Testing a trial state with one node for an exponential well

(a) A particle in three dimensions has H = −∇² + V with V = −20e^(−r) (ħ²/2m = 1). E₀ < E₁ < … are its levels among s states. On u = rψ, with u(0) = 0, H acts as −u″ + Vu. Put z = 1 − e^(−r) ∈ (0, 1), so that z′ = 1 − z and V = 20z − 20. The state u = (z − 3/5)φ with φ = z e^(−r) has as many nodes as the eigenfunction of E₁, and mean energy C. Prove or refute the claim E₁ ≤ C.
(b) As in (a), with V = −60e^(−r) (which becomes 60z − 60), u = (z − 7/16)φ in place of (z − 3/5)φ and φ = z e^(−2r).

Bounds are rounded outwards (lower ones down, upper ones up), and C is rounded towards E₁. Gaps and percentages come from the rounded numbers as printed.

(a) The variational principle covers the trial state only if it is orthogonal to the exact lowest state. Here u′/φ = −3/(5z) + 16/5 − 3z. Averaging over the normalized φ², ⟨zⁿ⁺¹⟩/⟨zⁿ⟩ = (n + 3)/(n + 5), so ⟨1/z²⟩ = 6, ⟨1/z⟩ = 2, ⟨z⟩ = 3/5, ⟨z²⟩ = 2/5 and ⟨z³⟩ = 2/7. Then
  norm = ⟨9/25 − 6z/5 + z²⟩ = 9/25 − 18/25 + 2/5 = 1/25
  kinetic = ⟨9/(25z²) − 96/(25z) + 346/25 − 96z/5 + 9z²⟩ = 54/25 − 192/25 + 346/25 − 288/25 + 18/5 = 2/5
  potential = ⟨−36/5 + 156z/5 − 44z² + 20z³⟩ = −36/5 + 468/25 − 88/5 + 40/7 = −64/175
so C = (2/5 − 64/175)/(1/25) = 6/7 > 0.85.

The Hulthén potential V₀ = −9/z has levels eₙ = −(9 + (n + 1)²)²/(2n + 2)² while (n + 1)² < 9, and a continuum from −9. Since
  z(V − V₀ − 34/5) = 9 − 134z/5 + 20z² = 20(z − 67/100)² + 11/500 ≥ 0
min–max gives E₁ ≥ −169/16 + 34/5 = −301/80.

A second Ritz value is always an upper bound. Take φ = z e^(−r/2) and the orthogonal χ = (z − 3/4)φ. Matrix elements are taken as (g, Hh) = ∫(g′h′ + Vgh). Averaging over the normalized φ², ⟨zⁿ⁺¹⟩/⟨zⁿ⟩ = (n + 3)/(n + 4), so ⟨1/z²⟩ = 3, ⟨1/z⟩ = 3/2, ⟨z⟩ = 3/4, ⟨z²⟩ = 3/5 and ⟨z³⟩ = 1/2. Then
  (φ, Hφ) = ⟨1/z² − 3/z − 71/4 + 20z⟩ = 3 − 9/2 − 71/4 + 15 = −17/4
  (φ, Hχ) = ⟨−3/(4z²) + 17/(4z) + 125/16 − 125z/4 + 20z²⟩ = −9/4 + 51/8 + 125/16 − 375/16 + 12 = 1/2
  (χ, Hχ) = ⟨9/(16z²) − 75/(16z) + 145/64 + 205z/8 − 175z²/4 + 20z³⟩ = 27/16 − 225/32 + 145/64 + 615/32 − 105/4 + 10 = −7/64
  ‖χ‖² = ⟨9/16 − 3z/2 + z²⟩ = 9/16 − 9/8 + 3/5 = 3/80
The Ritz values solve (E + 17/4)(E + 35/12) = 20/3, so E₀ ≤ −25/4 = −6.25 and E₁ ≤ −11/12 < −0.91. That is less than C, so the claim is true here.

So −3.77 ≤ E₁ ≤ −0.91, a gap of 55% of the spacing E₁ − E₀ (5.20). Numerically (uncertified) E₁ ≈ −1.426. On the same scale the lower bound misses it by 45%, and the upper by 9.9%.

(b) Here u′/φ = −7/(16z) + 53/16 − 4z. Averaging over the normalized φ², ⟨zⁿ⁺¹⟩/⟨zⁿ⟩ = (n + 3)/(n + 7), so ⟨1/z²⟩ = 15, ⟨1/z⟩ = 3, ⟨z⟩ = 3/7, ⟨z²⟩ = 3/14 and ⟨z³⟩ = 5/42. Then
  norm = ⟨49/256 − 7z/8 + z²⟩ = 49/256 − 3/8 + 3/14 = 55/1792
  kinetic = ⟨49/(256z²) − 371/(128z) + 3705/256 − 53z/2 + 16z²⟩ = 735/256 − 1113/128 + 3705/256 − 159/14 + 24/7 = 645/896
  potential = ⟨−735/64 + 4095z/64 − 225z²/2 + 60z³⟩ = −735/64 + 1755/64 − 675/28 + 50/7 = −115/112
so C = (645/896 − 115/112)/(55/1792) = −10.

Let ξ = P exp(−∫W dr) have one node. States that vanish at ξ's node form a subspace of codimension one, on which Barta's argument works on each side, so E₁ ≥ inf U with U = Hξ/ξ = V + W′ − W² + (2WP′ − P″)/P. W is chosen to cancel the pole, and primes mean d/dr. Take P = z − 2/5 and W = 5z − 1/z. Then
  2WP′ − P″ = −2/z + 3 + 9z − 10z² = (5/z + 5 − 10z)(z − 2/5)
  V + W′ − W² = −1/z − 45 + 55z − 25z²
  U = 4/z − 40 + 45z − 25z²
  z(U + 16) = 4 − 24z + 45z² − 25z³ = 25(1 − z)(z − 2/5)² ≥ 0
so E₁ ≥ −16.

Take φ = z e^(−3r/2) and the orthogonal χ = (z − 1/2)φ. Averaging over the normalized φ², ⟨zⁿ⁺¹⟩/⟨zⁿ⟩ = (n + 3)/(n + 6), so ⟨1/z²⟩ = 10, ⟨1/z⟩ = 5/2, ⟨z⟩ = 1/2, ⟨z²⟩ = 2/7 and ⟨z³⟩ = 5/28. Then
  (φ, Hφ) = ⟨1/z² − 5/z − 215/4 + 60z⟩ = 10 − 25/2 − 215/4 + 30 = −105/4
  (φ, Hχ) = ⟨−1/(2z²) + 9/(2z) + 147/8 − 325z/4 + 60z²⟩ = −5 + 45/4 + 147/8 − 325/8 + 120/7 = 8/7
  (χ, Hχ) = ⟨1/(4z²) − 13/(4z) − 15/16 + 209z/4 − 431z²/4 + 60z³⟩ = 5/2 − 65/8 − 15/16 + 209/8 − 431/14 + 75/7 = −57/112
  ‖χ‖² = ⟨1/4 − z + z²⟩ = 1/4 − 1/2 + 2/7 = 1/28
The Ritz values solve (E + 105/4)(E + 57/4) = 256/7, so E₀ ≤ −81/4 − √(6² + 256/7) = −81/4 − 2√889/7 < −28.7 and E₁ ≤ −81/4 + √(6² + 256/7) = 2√889/7 − 81/4 < −11.7. That is less than C, so the claim is true here.

So −16.0 ≤ E₁ ≤ −11.7, a gap of 28% of the spacing E₁ − E₀ (15.5). Numerically (uncertified) E₁ ≈ −14.25. On the same scale the lower bound misses it by 11%, and the upper by 16%.